Temple and Schur bounds for Fe₄ as a sulfide-bridged chain

Sites 1, 4 are Fe³⁺ (s = 5/2); sites 2, 3 are Fe²⁺ (s = 2). H = Σ J Sᵢ·Sⱼ over 3 bonds (model values, cm⁻¹):
J = 300 on 1–2
J = 200 on 3–4
J = 120 on 2–3
Bound E(S), the lowest energy of total spin S, and find the ground state's spin.

Bounds are rounded outwards (lower ones down, upper ones up), and the squared elements w and the terms of Schur's sum are rounded up. Errors and differences come from the printed numbers.

With S(…) summing spins, H is H₀ = 300 S₁·S₂ + 200 S₃·S₄ plus V = 120 S₂·S₃. If S(1,2) and S(3,4) have spins a and b, H₀ has Kambe's levels ε = 150 a(a+1) + 100 b(b+1) − 3687.5. Also 120 S₂·S₃ ≥ −120×2×(2 + 1) = −720.

By Weyl, a sector's nth level is at least its nth ε − 720; ρ is this bound for n = 2. Its first Kambe state has ⟨H⟩ = η ≥ E, where each bond of V adds J × projection factors × the dot product of the groups it joins. V's squared elements w to other states follow from 6j symbols, and only nonzero ones are listed. Temple gives E ≥ η − Σw/(ρ − η) if η < ρ. The Schur complement gives E ≥ L if L < ρ and Σ w/(ε − 720 − L) ≤ η − L.

S = 0, 5 multiplets: (a, b) = (1/2, 1/2) at ε = −3500, (3/2, 3/2) at −2750, (5/2, 5/2) at −1500, (7/2, 7/2) at 250, …
  η = −3500 + 120×(−4/3)×(−4/3)×(−3/4) = −3660, and ρ = −3470.
  To (3/2, 3/2) at −2750: w = 120²×98/9 = 156800
  Temple: E ≥ −3660 − 156800/190 ≥ −4486, worse than Weyl's −4220.
  Schur: L = −3973 works, as 156800/503 ≤ 311.8 ≤ 313.

S = 1, 13 multiplets: (a, b) = (1/2, 1/2) at ε = −3500, (1/2, 3/2) at −3200, (3/2, 1/2) at −3050, (3/2, 3/2) at −2750, …
  η = −3500 + 120×(−4/3)×(−4/3)×(1/4) = −10340/3, between −3446.7 and −3446.6, and ρ = −3920.
  To (1/2, 3/2) at −3200: w = 120²×224/81 < 39823
  To (3/2, 1/2) at −3050: w = 120²×224/81 < 39823
  To (3/2, 3/2) at −2750: w = 120²×490/81 < 87112
  Temple fails, as η ≥ ρ.
  Schur: L = −4049 works, as 39823/129 + 39823/279 + 87112/579 ≤ 308.8 + 142.8 + 150.5 = 602.1 ≤ 602.3.

S = 2, 18 multiplets: (a, b) = (1/2, 3/2) at ε = −3200, (3/2, 1/2) at −3050, (3/2, 3/2) at −2750, (1/2, 5/2) at −2700, …
  η = −3200 + 120×(−4/3)×(2/15)×(3/4) = −3216, and ρ = −3770.
  To (3/2, 1/2) at −3050: w = 120²×49/9 = 78400
  To (3/2, 3/2) at −2750: w = 120²×28/225 = 1792
  To (1/2, 5/2) at −2700: w = 120²×64/25 = 36864
  To (3/2, 5/2) at −2250: w = 120²×98/25 = 56448
  Temple fails, as η ≥ ρ.
  Schur: L = −3912 works, as 78400/142 + 1792/442 + 36864/492 + 56448/942 ≤ 552.2 + 4.1 + 75 + 60 = 691.3 ≤ 696.

S = 3, 20 multiplets: (a, b) = (3/2, 3/2) at ε = −2750, (1/2, 5/2) at −2700, (5/2, 1/2) at −2300, (3/2, 5/2) at −2250, …
  η = −2750 + 120×(2/15)×(2/15)×(9/4) = −2745.2, and ρ = −3420.
  To (1/2, 5/2) at −2700: w = 120²×28/5 = 80640
  To (5/2, 1/2) at −2300: w = 120²×28/5 = 80640
  To (3/2, 5/2) at −2250: w = 120²×64/625 < 1475
  To (5/2, 3/2) at −2000: w = 120²×64/625 < 1475
  To (5/2, 5/2) at −1500: w = 120²×1296/625 < 29860
  Temple fails, as η ≥ ρ.
  Schur: L = −3550 works, as 80640/130 + 80640/530 + 1475/580 + 1475/830 + 29860/1330 ≤ 620.4 + 152.2 + 2.6 + 1.8 + 22.5 = 799.5 ≤ 804.8. Weyl's −3470 is better.

Diagonalization certifies −3816.588 ≤ E(0) ≤ −3816.587. Errors from that upper end, relative to η − E ≈ −3660 + 3816.587 = 156.587, with Schur and Ritz keeping the lowest Kambe states exactly:
  Weyl: ≥ −4220 (258%)
  Temple: ≥ −4486 (428%)
  1 state: ≥ −3973 (99.9%), ≤ −3660 (100%)
  2 states: ≥ −3819.5 (1.9%), ≤ −3809.1 (4.8%)
  3 states: ≥ −3816.596 (<0.01%), ≤ −3816.519 (0.043%)
Second-order perturbation theory, −3660 − 156800/750 ≈ −3869, is too low by 33% of η − E.

For other spins Weyl gives E(4) ≥ −2970 from (3/2, 5/2), E(5) ≥ −2270 from (3/2, 7/2), E(6) ≥ −1520 from (5/2, 7/2), and no less for the rest. That leaves S = 0, 1 and 2 open. With every sector diagonalized, E(0) ≤ −3816.587 and any other spin has E ≥ −3734, so 0 is lowest, by at least 82.587 cm⁻¹.